Adsorbed layer on the stuffed honeycomb lattice, with V₁, V₁′, V₂, W, ε_A and ε_B

The infinite stuffed honeycomb lattice consists of the integer points (x, y), of type A where x − y is divisible by 3 and B elsewhere, with metric R² = x² + xy + y². Each site has an occupation n = 0 or 1, and H = Σ V nᵢnⱼ + Σ W nᵢnⱼnₖ, counting each pair once, with couplings labelled by symmetry class. A particle also costs ε_A on type A and ε_B on type B. The particles model adatoms on the top (A) and hollow (B) sites of a close-packed layer, ignoring any lower symmetry of the substrate. W acts on every image of the equilateral triangle (0,0), (1,0), (0,1) (2 per site).

class | R² | example | pairs per site
1 | 1 | (0,0) to (1,0), A–B | 2
1′ | 1 | (1,0) to (0,1), B–B | 1
2 | 3 | (2,0) to (0,1), B–B | 2

Bound the least energy per site E₀ at each coverage θ from 0 to 1, for (V₁, V₁′, V₂, W, ε_A, ε_B) = (8, −2, 8, 2, 0, 5), (4, −3, 2, 2, 1, 0), (3, 1, 1, 1, 0, 1), (5, 3, 2, 2, 2, 0) and (5, 4, 1, −1, 0, 0).

With spatial averages θ = ⟨n⟩, P = ⟨nᵢnⱼ⟩ and T = ⟨nᵢnⱼnₖ⟩, the energy per site is E = 2V₁P₁ + V₁′P₁′ + 2V₂P₂ + 2WT + (1/3)ε_A θ_A + (2/3)ε_B θ_B. An inequality that holds in every state of a small cluster can be averaged over all the cluster's symmetry images. That makes it a linear constraint on these moments in any configuration, periodic or not. Below, a, b, c, … are the values on a cluster's sites, in order, and brackets give the classes of their pairs. Coexisting domains of two structures attain the chord between their points (θ, E). Kanamori's method proves a chord to be E₀ by writing E minus the chord as a sum of nonnegative terms. Overall θ = (θ_A + 2θ_B)/3.

For (8, −2, 8, 2, 0, 5), E = (10/3)θ_B + 16P₁ − 2P₁′ + 16P₂ + 4T. A search of periodic cells suggests these structures, with moments (θ_A, θ_B, P₁, P₁′, P₂, T):
I: the empty lattice; (0, 0, 0, 0, 0, 0); θ = 0, E = 0
II: particles on type A and vacancies on type B; (1, 0, 0, 0, 0, 0); θ = 1/3, E = 0
III: particles only at (0,0), (3,0), (0,1), (1,1), (2,1), (0,3), with periods (2,2), (−2,4) (12-site 2×2 cell); (1, 1/4, 1/4, 0, 0, 0); θ = 1/2, E = 29/6
IV: vacancies only at (1,0), (2,0), (0,1), (0,2), with periods (3,0), (0,3) (9-site √3×√3 cell); (1, 1/3, 1/3, 1/9, 0, 1/9); θ = 5/9, E = 20/3
V: vacancies only where x − y ≡ 1, 5 mod 6 (6-site cell); (1, 1/2, 1/2, 1/6, 1/6, 1/6); θ = 2/3, E = 38/3
VI: vacancies only at (0,1), (0,2), with periods (3,0), (0,3) (9-site √3×√3 cell); (1, 2/3, 2/3, 4/9, 1/3, 4/9); θ = 7/9, E = 172/9
VII: vacancies only at (0,1), (2,1), with periods (2,2), (−2,4) (12-site 2×2 cell); (1, 3/4, 3/4, 1/2, 1/2, 1/2); θ = 5/6, E = 47/2
VIII: the full lattice; (1, 1, 1, 1, 1, 1); θ = 1, E = 112/3

On the equilateral triangle a (0,0), b (1,0), c (0,1) [types ABB; ab, ac in class 1; bc in 1′; abc in T], ⟨b(1−a)(1−c) + c(1−a)(1−b)⟩ = 2θ_B − 2P₁ − 2P₁′ + 2T, so L₁ = θ_B − P₁ − P₁′ + T ≥ 0.
Chord I–II is exact, as E = 2L₁ + (4/3)θ_B + 18P₁ + 16P₂ + 2T ≥ 0.
On the triangle a (−1,0), b (0,0), c (0,1) [types BAB; ab, bc in 1; ac in 2], the integer N = a+b+c has ⟨N⟩ = θ_A + 2θ_B and ⟨N²⟩ = θ_A + 2θ_B + 4P₁ + 2P₂, so (N−1)(N−2) ≥ 0 gives L₂ = 1 − θ_A − 2θ_B + 2P₁ + P₂ ≥ 0.
Chord II–III is exact, as E − (29θ − 29/3) = 2L₁ + 9L₂ + (2/3)(1 − θ_A) + 7P₂ + 2T ≥ 0.
On the centred triangle a (1,−1), b (1,0), c (2,0), d (0,1) [types BBBB; ab, bc, bd in 1′; ac, ad, cd in 2], N = a+b+c+d has ⟨N⟩ = 4θ_B and ⟨N²⟩ = 4θ_B + 6P₁′ + 6P₂, so (N−1)(N−2) ≥ 0 gives L₃ = 1 − 4θ_B + 3P₁′ + 3P₂ ≥ 0.
Chord III–IV is exact, as E − (33θ − 35/3) = 4L₁ + 10L₂ + (2/3)L₃ + (1 − θ_A) + 4P₂ ≥ 0.
On (0,0), (1,0) [types AB; in class 1], L₄ = ⟨(1−a)(1−b)⟩ = 1 − θ_A − θ_B + P₁ ≥ 0.
On the centred triangle a (1,−1), b (−1,0), c (0,0), d (0,1) [types BBAB; ac, bc, cd in 1; ab, ad, bd in 2], N = a+b+c+d has ⟨N⟩ = θ_A + 3θ_B and ⟨N²⟩ = θ_A + 3θ_B + 6P₁ + 6P₂, so (N−2)(N−3) ≥ 0 gives L₅ = 3 − 2θ_A − 6θ_B + 3P₁ + 3P₂ ≥ 0.
Chord IV–V is exact, as E − (54θ − 70/3) = 4L₁ + (2/3)L₃ + 6L₄ + (14/3)L₅ + (8/3)(1 − θ_A) ≥ 0.
On the sites of L₃, N = a+b+c+d has ⟨N⟩ = 4θ_B and ⟨N²⟩ = 4θ_B + 6P₁′ + 6P₂, so (N−2)(N−3) ≥ 0 gives L₆ = 3 − 8θ_B + 3P₁′ + 3P₂ ≥ 0.
Chord V–VI is exact, as E − (58θ − 26) = 4L₁ + 6L₄ + (14/3)L₅ + (2/3)L₆ + 4(1 − θ_A) ≥ 0.
On (2,0), (0,1) [types BB; in class 2], L₇ = ⟨(1−a)(1−b)⟩ = 1 − 2θ_B + P₂ ≥ 0.
Chord VI–VII is exact, as E − (79θ − 127/3) = 4L₁ + 20L₄ + (2/3)L₆ + 14L₇ + (19/3)(1 − θ_A) ≥ 0.
On (1,0), (0,1) [types BB; in class 1′], L₈ = ⟨(1−a)(1−b)⟩ = 1 − 2θ_B + P₁′ ≥ 0.
Chord VII–VIII is exact, as E − (83θ − 137/3) = 4L₁ + 20L₄ + 16L₇ + 2L₈ + (23/3)(1 − θ_A) ≥ 0.

So at chemical potential μ the ground state has θ = 1/3 for 0 < μ < 29, θ = 1/2 for 29 < μ < 33, θ = 5/9 for 33 < μ < 54, θ = 2/3 for 54 < μ < 58, θ = 7/9 for 58 < μ < 79 and θ = 5/6 for 79 < μ < 83. A linear program at fixed θ also bounds E₀, starting from the range that the one-site moments leave each term alone (Fréchet's inequalities). The table gives its bound at the θ of II, III, IV, V, VI and VII as larger clusters are admitted, and the worst gap there, relative to the 3740/729 by which IV beats a random arrangement with the same θ, which has E = 8600/729.

θ | 1/3 | 1/2 | 5/9 | 2/3 | 7/9 | 5/6 | gap
each term alone (Fréchet) | 0 | 2/3 | 10/3 | 26/3 | 164/9 | 23 | 81%
plus L on ≤ 3 sites | 0 | 29/6 | 58/9 | 29/3 | 170/9 | 47/2 | 58%
plus L on ≤ 4 sites | 0 | 29/6 | 20/3 | 38/3 | 172/9 | 47/2 | 0

For (4, −3, 2, 2, 1, 0), E = (1/3)θ_A + 8P₁ − 3P₁′ + 4P₂ + 4T. The candidates are:
I: θ = 0, E = 0
IX: particles only at (0,1), (0,2), with periods (3,0), (0,3) (9-site √3×√3 cell); (0, 1/3, 0, 1/9, 0, 0); θ = 2/9, E = −1/3
X: particles only where x − y ≡ 1, 2 mod 6 (6-site cell); (0, 1/2, 0, 1/3, 1/6, 0); θ = 1/3, E = −1/3
XI: particles only where 4x − y ≡ 0, 2, 7, 8, 10, 11, 13, 14, 19 mod 21 (21-site √7×√7 cell); (1/7, 4/7, 0, 3/7, 2/7, 0); θ = 3/7, E = −2/21
XII: vacancies on type A and particles on type B; (0, 1, 0, 1, 1, 0); θ = 2/3, E = 1
VIII: θ = 1, E = 40/3

On the sites of L₃, N = a−b+c+d has ⟨N⟩ = 2θ_B and ⟨N²⟩ = 4θ_B − 6P₁′ + 6P₂, so N(N−1) ≥ 0 gives L₉ = θ_B − 3P₁′ + 3P₂ ≥ 0.
Chord I–IX is exact, as E + (3/2)θ = L₉ + (5/6)θ_A + 8P₁ + P₂ + 4T ≥ 0.
On the sites of L₅, N = a+b+c+d has ⟨N⟩ = θ_A + 3θ_B and ⟨N²⟩ = θ_A + 3θ_B + 6P₁ + 6P₂, so (N−1)(N−2) ≥ 0 gives L₁₀ = 1 − θ_A − 3θ_B + 3P₁ + 3P₂ ≥ 0.
Chord IX–X is exact, as E + 1/3 = L₉ + (1/3)L₁₀ + (2/3)θ_A + 7P₁ + 4T ≥ 0.
On (1,0), (2,0), (0,1) [types BBB; ab, ac in 1′; bc in 2], (b+c−a)(b+c−a−1) ≥ 0 gives L₁₁ = θ_B − 2P₁′ + P₂ ≥ 0.
On the sites of L₃, N = a−b+c+d has ⟨N⟩ = 2θ_B and ⟨N²⟩ = 4θ_B − 6P₁′ + 6P₂, so (N−1)(N−2) ≥ 0 gives L₁₂ = 1 − θ_B − 3P₁′ + 3P₂ ≥ 0.
Chord X–XI is exact, as E − ((5/2)θ − 7/6) = (1/2)L₁₀ + (1/2)L₁₁ + (2/3)L₁₂ + (13/2)P₁ + 4T ≥ 0.
Chord XI–XII is exact, as E − ((23/5)θ − 31/15) = (6/5)L₂ + (1/5)L₁₁ + (13/15)L₁₂ + (28/5)P₁ + 4T ≥ 0.
Chord XII–VIII is exact, as E − (37θ − 71/3) = 4L₁ + 12L₄ + 5L₈ + (4/3)L₁₂ + (16/3)(1 − θ_B) ≥ 0.
So θ = 2/9 for −3/2 < μ < 0, θ = 1/3 for 0 < μ < 5/2, θ = 3/7 for 5/2 < μ < 23/5 and θ = 2/3 for 23/5 < μ < 37.

For (3, 1, 1, 1, 0, 1), E = (2/3)θ_B + 6P₁ + P₁′ + 2P₂ + 2T. The candidates are:
I: θ = 0, E = 0
II: θ = 1/3, E = 0
III: θ = 1/2, E = 5/3
XII: θ = 2/3, E = 11/3
XIII: vacancies only at (0,0), (2,0), (0,2), with periods (2,2), (−2,4) (12-site 2×2 cell); (3/4, 3/4, 1/2, 1/2, 1/2, 1/4); θ = 3/4, E = 11/2
VII: θ = 5/6, E = 15/2
VIII: θ = 1, E = 35/3

Chord I–II is exact, as E = (2/3)θ_B + 6P₁ + P₁′ + 2P₂ + 2T ≥ 0.
On the sites of L₁, L₁₃ = ⟨(1−a)(1−b)(1−c)⟩ = 1 − θ_A − 2θ_B + 2P₁ + P₁′ − T ≥ 0.
Chord II–III is exact, as E − (10θ − 10/3) = L₂ + L₄ + (1/3)L₁₀ + L₁₃ + 3T ≥ 0.
On a (1,−1), b (0,0), c (1,0), d (2,0), e (0,1), f (1,1) [types BABBBA], add these lines, whose means follow the arrows:
  3c − (a + d + e) → 0
  −2(bc + cf) → −4P₁
  −(ac + cd) − 2ce → −4P₁′
  ad + ae + de → 3P₂
  2(abc + bce + cdf + cef) → 8T
Over 2⁶ states the least sum is −1, so L₁₄ = 1 − 4P₁ − 4P₁′ + 3P₂ + 8T ≥ 0.
Chord III–XII is exact, as E − (12θ − 13/3) = L₂ + (2/3)L₄ + (7/3)L₁₃ + (1/3)L₁₄ + (5/3)T ≥ 0.
Chord XII–XIII is exact, as E − (22θ − 11) = 2L₁ + 6L₄ + (2/3)L₅ + 3L₈ ≥ 0.
Chord XIII–VII is exact, as E − (24θ − 25/2) = 2L₁ + 8L₄ + (1/6)L₆ + (3/2)L₇ + (5/2)L₈ ≥ 0.
Chord VII–VIII is exact, as E − (25θ − 40/3) = 2L₁ + 8L₄ + 2L₇ + 3L₈ + (1/3)(1 − θ_A) ≥ 0.
So θ = 1/3 for 0 < μ < 10, θ = 1/2 for 10 < μ < 12, θ = 2/3 for 12 < μ < 22, θ = 3/4 for 22 < μ < 24 and θ = 5/6 for 24 < μ < 25.

For (5, 3, 2, 2, 2, 0), E = (2/3)θ_A + 10P₁ + 3P₁′ + 4P₂ + 4T. The candidates are:
I: θ = 0, E = 0
XIV: particles only where 4x − y ≡ 1, 11 mod 12 (12-site cell); (0, 1/4, 0, 0, 0, 0); θ = 1/6, E = 0
XV: particles only at (0,0), (2,0), (0,2), with periods (2,2), (−2,4) (12-site 2×2 cell); (1/4, 1/4, 0, 0, 0, 0); θ = 1/4, E = 1/6
II: θ = 1/3, E = 2/3
III: θ = 1/2, E = 19/6
XII: θ = 2/3, E = 7
XIII: θ = 3/4, E = 10
VII: θ = 5/6, E = 41/3
VIII: θ = 1, E = 65/3

Chord I–XIV is exact, as E = (2/3)θ_A + 10P₁ + 3P₁′ + 4P₂ + 4T ≥ 0.
Chord XIV–XV is exact, as E − (2θ − 1/3) = (1/3)L₃ + 10P₁ + 2P₁′ + 3P₂ + 4T ≥ 0.
Chord XV–II is exact, as E − (6θ − 4/3) = (4/3)L₁₀ + 6P₁ + 3P₁′ + 4T ≥ 0.
Chord II–III is exact, as E − (15θ − 13/3) = (4/3)L₁₀ + 3L₁₃ + 7T ≥ 0.
On the centred hexagon a (1,−1), b (2,−1), c (0,0), d (1,0), e (2,0), f (0,1), g (1,1) [types BAABBBA], add:
  2d − (a + e + f) → −θ_B
  −(bd + cd + dg) → −3P₁
  −(ad + de + df) → −3P₁′
  ae + af + ef → 3P₂
  abd + acd + bde + cdf + deg + dfg → 6T
Over 2⁷ states the least sum is −1, so L₁₅ = 1 − θ_B − 3P₁ − 3P₁′ + 3P₂ + 6T ≥ 0.
Chord III–XII is exact, as E − (23θ − 25/3) = 7L₁₃ + (4/3)L₁₅ + 3T ≥ 0.
On the rhombus a (0,0), b (1,0), c (−1,1), d (0,1) [types ABBB; ab, ac, ad in 1; bd, cd in 1′; bc in 2], N = a+b+c+d has ⟨N⟩ = θ_A + 3θ_B and ⟨N²⟩ = θ_A + 3θ_B + 6P₁ + 4P₁′ + 2P₂, so (N−2)(N−3) ≥ 0 gives L₁₆ = 3 − 2θ_A − 6θ_B + 3P₁ + 2P₁′ + P₂ ≥ 0.
Chord XII–XIII is exact, as E − (36θ − 17) = 4L₁ + 6L₄ + (2/3)L₅ + 3L₈ + 2L₁₆ ≥ 0.
Chord XIII–VII is exact, as E − (44θ − 23) = 4L₁ + 14L₄ + (2/3)L₆ + 2L₇ + 5L₈ ≥ 0.
Chord VII–VIII is exact, as E − (48θ − 79/3) = 4L₁ + 14L₄ + 4L₇ + 7L₈ + (4/3)(1 − θ_A) ≥ 0.
So θ = 1/6 for 0 < μ < 2, θ = 1/4 for 2 < μ < 6, θ = 1/3 for 6 < μ < 15, θ = 1/2 for 15 < μ < 23, θ = 2/3 for 23 < μ < 36, θ = 3/4 for 36 < μ < 44 and θ = 5/6 for 44 < μ < 48.

For (5, 4, 1, −1, 0, 0), E = 10P₁ + 4P₁′ + 2P₂ − 2T. The candidates are:
I: θ = 0, E = 0
II: θ = 1/3, E = 0
III: θ = 1/2, E = 5/2
V: θ = 2/3, E = 17/3
XIII: θ = 3/4, E = 15/2
VII: θ = 5/6, E = 19/2
VIII: θ = 1, E = 14

On (0,0), (1,0), (0,1) [types ABB; bc in class 1′; abc in T], L₁₇ = ⟨bc(1−a)⟩ = P₁′ − T ≥ 0.
Chord I–II is exact, as E = 2L₁₇ + 10P₁ + 2P₁′ + 2P₂ ≥ 0.
Chord II–III is exact, as E − (15θ − 5) = (2/3)L₁₀ + 4L₁₃ + (1/3)(1 − θ_A) + 2T ≥ 0.
Chord III–V is exact, as E − (19θ − 7) = (1/9)L₃ + L₄ + (16/3)L₁₃ + (5/9)L₁₅ ≥ 0.
Chord V–XIII is exact, as E − (22θ − 9) = 4L₄ + (1/6)L₅ + (1/3)L₆ + 2L₁₃ + (1/2)L₁₆ ≥ 0.
Chord XIII–VII is exact, as E − (24θ − 21/2) = 6L₄ + (1/2)L₆ + (1/2)L₇ + (1/2)L₈ + 2L₁₃ ≥ 0.
Chord VII–VIII is exact, as E − (27θ − 13) = 8L₄ + 2L₇ + 2L₈ + L₁₃ + L₁₇ ≥ 0.
So θ = 1/3 for 0 < μ < 15, θ = 1/2 for 15 < μ < 19, θ = 2/3 for 19 < μ < 22, θ = 3/4 for 22 < μ < 24 and θ = 5/6 for 24 < μ < 27.

The searches whose results were kept took 1 s.